Two-sided bounds on the π ionization energies of 3,4-dimethylenepyrrole

3,4-Dimethylenepyrrole, C₆H₇N, is the planar ring NH–CH–C(CH₂)–C(CH₂)–CH, numbered 1 to 5 in that order, with C6 on C3 and C7 on C4. The ring atoms lie on a circle in the yz plane, with z pointing from its centre to N1 and numbers increasing from +z towards +y, and outside bonds are radial (120° angles within substituents). Its bonds, and their symmetric copies, are N1–C2 = 1.35, C2–C3 = 1.44, C3–C4 = 1.51, C3–C6 = 1.36, N–H = 1.01 and C–H = 1.09 Å. Ĥ is the Coulomb Hamiltonian of 8 π electrons (42 more are frozen) in 7 orbitals: π₁² π₂² π₃² π₄² of Hartree–Fock (RHF) in cc-pVDZ, and the 3 virtual π combinations closest to the STO-3G space. Its rounded integrals define a finite-basis problem, not the continuum one. Energies are in eV, with totals counted from E(RHF) = −285.624 Eh. The Fock levels are π₁ −15.78 (50% on N1), π₂ −11.07 (25% each on C3 and C4), π₃ −9.79, π₄ −5.41 (29% each on C2 and C5), π₅ 3.88 (24% each on C6 and C7), π₆ 8.89 (20% each on C2 and C5) and π₇ 11.57 (32% each on C3 and C4). Percentages are uncertified weights of orbitals on atoms and, below, of vectors in excitations i → a of the RHF determinant (only the largest are listed).

ψ is the lowest of 254 ¹A₁ states (in C₂v). Bound the vertical ionization energies I₁ ≤ I₂ ≤ …, counted within each symmetry, to ²A₂ and ²B₁ states of C₆H₇N⁺ in the same orbitals, with trial spaces of up to n + 1 holes and n particles (1h, 2h1p, …) and sharp floors under higher levels. Bounds are rounded outwards. Widths are taken from the printed bounds; other table entries, intermediate steps and diagnostics use unrounded values.

As exceptions, the intervals for I + ε and comparisons between bounds come from the printed numbers. In the tables, the Ritz value θ₁ is an upper bound, and so is rounded up.

A converged Temple bound fixes ψ's energy at −2.4539. Counted from there, Ritz values θ_j are upper bounds on I_j. Let W be the Gram matrix of their residuals, with W₁₁ = σ₁². Let β_m be level m + 1, rounded down after an untimed diagonalization and proved by a Cholesky factorization, so that I_(m+1) ≥ β_m. If θ_m < β_m, the eigenvalues of the m×m matrix θ_j δ_jk − W_jk/√((β_m − θ_j)(β_m − θ_k)) are lower bounds on I₁ to I_m (Lehmann; Temple for m = 1).

²A₂ has 392 states, beginning with 86% π₄ hole, 72% π₃ hole, 22% π₃ π₄² → π₅² and 54% π₂ π₄ → π₅, and β₁ = 9.09, β₂ = 13.23 and β₃ = 13.61. The bare π₄ hole has θ = 5.408 + 2.454, and 27% of its variance is from 2h1p terms; its largest part is 7.8% π₂ π₃ π₄ → π₆ π₇. At 3h2p, θ₁ = 5.627, θ₂ = 9.353, W₁₁ = 5.606, W₂₂ = 7.265 and |W₁₂| = 0.6381. Temple gives I₁ ≥ 5.627 − 5.606/(9.09 − 5.627) ≈ 4.00. For m = 2 the diagonal is 5.627 − 5.606/7.603 = 4.89 and 9.353 − 7.265/3.877 = 7.48, and the coupling 0.6381/√(7.603×3.877) = 0.118, so I₁ ≥ 4.88 and I₂ ≥ 7.48.
space | size | ms | θ₁ | σ₁ | I₁ ≥ (m = 1) | I₁ ≥ (m = 2) | I₁ ≥ (m = 3) | I₂ without β₁
1h | 2 | 1 | 7.87 | 6.70 | −28.63 | −34.21 | – | [−0.40, 12.24]
2h1p | 26 | 1 | 7.03 | 5.84 | −9.51 | −3.13 | – | [1.54, 10.89]
3h2p | 122 | 3 | 5.63 | 2.37 | 4.00 | 4.88 | – | [7.48, 9.36]
4h3p | 270 | 8 | 5.53 | 1.59 | 4.81 | 5.18 | −8.97 | [8.51, 9.17]
5h4p | 366 | 14 | 5.468 | 0.389 | 5.425 | 5.448 | 5.448 | [9.059, 9.104]
6h5p | 390 | 16 | 5.4655 | 0.184 | 5.4561 | 5.4611 | 5.4613 | [9.0948, 9.1003]
At 6h5p, m = 3 is 2.2 times as tight as Temple. At 4h3p, m = 3 is 20 times looser than Temple.

²B₁ has 392 states, beginning with 58% π₄² → π₅, 33% π₄² → π₆, 36% π₂ hole and 55% π₃ π₄ → π₅, and β₁ = 10.55, β₂ = 11.18 and β₃ = 12.88. The bare π₂ hole has θ = 11.066 + 2.454, and 27% of its variance is from 2h1p terms; its largest part is 13% π₂ π₃ π₄ → π₅ π₆. At 4h3p, Temple gives I₁ ≥ 8.210 − 1.459²/(10.55 − 8.210) ≈ 7.30.
space | size | ms | θ₁ | σ₁ | I₁ ≥ (m = 1) | I₁ ≥ (m = 2) | I₁ ≥ (m = 3) | I₃ without β₂
1h | 2 | 1 | 13.53 | 6.73 | – | – | – | –
2h1p | 26 | 1 | 9.72 | 5.58 | −27.35 | – | – | ≤ 13.77
3h2p | 122 | 3 | 8.81 | 4.09 | −0.80 | – | −1.73 | [6.38, 11.69]
4h3p | 270 | 10 | 8.22 | 1.46 | 7.30 | 6.29 | 7.68 | [9.63, 11.31]
5h4p | 366 | 14 | 8.17 | 0.695 | 7.96 | 8.00 | 8.06 | [11.07, 11.20]
6h5p | 390 | 17 | 8.1560 | 0.147 | 8.1469 | 8.1488 | 8.1513 | [11.168, 11.189]
At 6h5p, m = 3 is 1.9 times as tight as Temple. At 4h3p, m = 2 is 2.1 times looser than Temple.

The best bounds, including those from β, compare with Koopmans' theorem (ε is the Fock level, as rounded) as follows, for the distinct tabulated levels enclosed to within 2 eV:
state | largest part | I | width/I | Koopmans' −ε | I + ε
1 ²A₂ | 86% π₄ hole | [5.4613, 5.4655] | 0.077% | 5.41 | [0.0513, 0.0555]
1 ²B₁ | 58% π₄² → π₅ | [8.1513, 8.1560] | 0.058% | – | –
2 ²A₂ | 72% π₃ hole | [9.0948, 9.1003] | 0.060% | 9.79 | [−0.6952, −0.6897]
3 ²B₁ | 36% π₂ hole | [11.18, 11.189] | 0.080% | – | –